Rotational levels of ¹¹B²⁸Si up to J = 80

For the ⁴Σ⁻ state of ¹¹B²⁸Si, with electron spin ignored, let ρ = r/(1.92 Å) > 0 be the scaled bond length and z = 1 − 1/ρ. At rotational quantum number J, in cm⁻¹,

H_J = 0.5788(−d²/dρ² + J(J + 1)/ρ²) + V, V = 238200z² − 256000z³ − 245000z⁴ + 222000z⁵ + 3100000z⁶.

The constant B = 0.5788 belongs to the reduced mass 7.9004 u. V was fitted to CCSD(T)/def2-TZVPP energies from 1.66 to 2.37 Å (rms error 2 cm⁻¹ about its unrounded minimum) and made to keep a single well outside that range; the rounded numbers define H_J.

Bound the lowest eigenvalue E(J) for J ≤ 80, and the rotational constant B₀ = 0.5788⟨1/ρ²⟩ of the J = 0 state. All claims are about this model, not about experiment.

Bounds, including the coefficients of linear ones, the range of B₀'s percentage change and any figure marked "at least", are rounded outwards (lower ones down, upper ones up). Gaps and percentages come from the printed numbers.

By Sturm's theorem V ≥ 170800(z − 0.00033)² − 0.07 for all z < 1. The right side is Kratzer's potential, 170800/ρ² − 341487.3/ρ + 170687.2. Its 1/ρ² term joins the centrifugal one, leaving a Coulomb problem at any J. With g = 170800/0.5788 = 295093.296 and n = ½ + √(g + (J + ½)²),

E(J) ≥ 170800·0.99967²·(1 − g/n²) − 0.07.

At J = 0, n = 543.725134 and E ≥ 313.8; at J = 80, n = 549.657124 and E ≥ 3971.4. The curve 169000z², also under V and with its own g = 291983.414, gives a lower bound β on the next level when n is raised by 1.

Trial functions ρ^p exp(−bρ) have rational moments. For J = 0 take p = 639.8 and b = 638, so that (1279.6 − k)⟨zᵏ⁺¹⟩ = (3.6 − 2k)⟨zᵏ⟩ + k⟨zᵏ⁻¹⟩ and ⟨z⟩ = 0.00281, ⟨z²⟩ = 0.000785626, ⟨z³⟩ = 4.158×10⁻⁶, ⟨z⁴⟩ = 1.84×10⁻⁶, ⟨z⁵⟩ = 6.70×10⁻⁹ and ⟨z⁶⟩ = 7.18×10⁻⁹. The kinetic energy is 0.5788·638²/1278.6 = 184.262 and ⟨V⟩ = 187.136 − 1.064 − 0.450 + 0.001 + 0.022. The sum ε, rounded up below, is an upper bound, and with the variance σ² Temple's lower bound is ε − σ²/(β − ε).

J | Kratzer's bound | p | b | ε | σ² | β | Temple's bound
0 | 313.8 | 639.8 | 638 | 369.91 | 185 | 934.5 | 369.57
20 | 555.7 | 639.5 | 637 | 611.58 | 185 | 1175.2 | 611.24
40 | 1254.6 | 637.36 | 633 | 1310.74 | 187 | 1870.6 | 1310.39
60 | 2399.1 | 633.5 | 626 | 2459.11 | 190 | 3009.4 | 2458.75
80 | 3971.4 | 627.8 | 616 | 4042.95 | 196 | 4573.4 | 4042.57

At J = 80 the gap between the bounds, relative to the rotational energy 3673, is 1.9% with Kratzer's curve (200 ms) and 0.010% with Temple's (60 ms, given β). Mixing in the powers ρ^(p−2) to ρ^(p+2) gives [4042.85160, 4042.85188], or 7.6×10⁻⁶% (3 ms, given β, p and b), and with ρ^(p−4) to ρ^(p+4) the gap is 2.7×10⁻⁸% (9 ms). Those nine functions give 369.823302 ≤ E(0) ≤ 369.823303, 611.489767 ≤ E(20) ≤ 611.489768, 1310.647140 ≤ E(40) ≤ 1310.647141, 2459.015413 ≤ E(60) ≤ 2459.015414 and 4042.851844 ≤ E(80) ≤ 4042.851845.

H_J is linear in λ = J(J + 1), so E is a minimum of linear functions and concave in λ. It lies above the chord from λ = 0 to 6480, and below the line given by the J = 0 trial function, whose ⟨1/ρ²⟩ is 1276²/(1279.6·1278.6). For all 81 values of J at once,

369.823 + 0.566825λ ≤ E(J) ≤ 369.91 + 0.575998λ.

At J = 40 (λ = 1640) this reads 1299.416 ≤ E ≤ 1314.54672. The chord loses 11 there, against 56 for Kratzer's curve.

B₀ is the slope at λ = 0, so it lies between the slopes of the chords on either side. The operator is just as well defined for the unphysical λ = ±¼. Thirteen functions give E ≥ 369.679305070 at λ = −¼, E ≤ 369.823302508 at 0 and E ≥ 369.967299767 at ¼, so 0.57598903 ≤ B₀ ≤ 0.57598976. Zero-point motion thus changes the rotational constant of ¹¹B²⁸Si by −0.4857% to −0.4855%. Dunham's first-order estimate, with ω = 2√(0.5788·238200) and a₁ = −256000/238200 − 2, is B + 3B²(1 + a₁)/ω = 0.57599215, too high by at least 2.3×10⁻⁶.

Concavity also makes the rigid rotor E(0) + B₀λ an upper bound. Its certified excess, beside the usual centrifugal estimate (0.5788²/238200)λ², is:

J | excess | estimate
20 | [0.24892, 0.24924] | 0.248093
40 | [3.7981, 3.7994] | 3.7827
60 | [18.9277, 18.9305] | 18.8399
80 | [59.3803, 59.3852] | 59.056

At J = 80 the estimate is too low by at least 0.32.

Gaps and ratios use the printed bounds unless stated. Intermediate decimals and uncertified values are each rounded from full precision.